A Landau-level droplet of 20 bosons at L = 10 with contact repulsion: bounds from pair numbers

20 bosons in the plane are restricted to one Landau level, with orbitals of angular momentum 0, 1, 2, … and total angular momentum L = 10, which leaves 42 states. A pair of relative angular momentum m (even) has the energy V_m = 1 at m = 0 and 0 beyond. Bound the least interaction energy E.

After allowing for any numerical error, bounds are rounded outwards (lower ones down, upper ones up).

The energy is Σ V_m n_m, where n_m ≥ 0 is the mean number of pairs with that m, so conditions on the n_m bound it from below. The m of the 190 pairs sum to 20/2 times the part of L that isn't in the centre of mass, so Σ m n_m ≤ 20·10/2 = 100, a mean m ≤ 10/19. The optimum, on the convex hull of V_m, is n₀ = 140 and n₂ = 50, with V₀ = 1 and V₂ = 0, so E ≥ 140·1 + 50·0 → 140.00.

The guiding-centre structure factor at wave number √x is a mean square. Averaged over directions, that says S(x) = 10 exp(x/2) + Σ n_m L_m(x) ≥ 0, with Laguerre's L_m. That optimum satisfies this at all 19 points tried, so nothing is gained.

From above, the best single configuration, in the orbitals 0¹⁵ 2⁵ (exponents are occupations), has n₀, n₂, …, n₁₀ ≈ 146.25, 40.00, 3.75, 0, 0, 0 and, from all its unrounded n_m, E ≤ 146.25. Diagonalization gives 140.00, 50.00, 0, 0, 0, 0 and E ≤ 140.01. So the pair bound is already sharp, to within 10⁻⁶ before rounding.

For L = 7 to 12, the best of these methods, rerun at each L, put E in [155.00, 155.01], [150.00, 150.01], [145.00, 145.01], [140.00, 140.01], [135.00, 135.01], [130.00, 130.01]. So it falls strictly on reaching L = 8, 9, 10, 11 and 12, where the lowest state can't be a centre-of-mass excitation.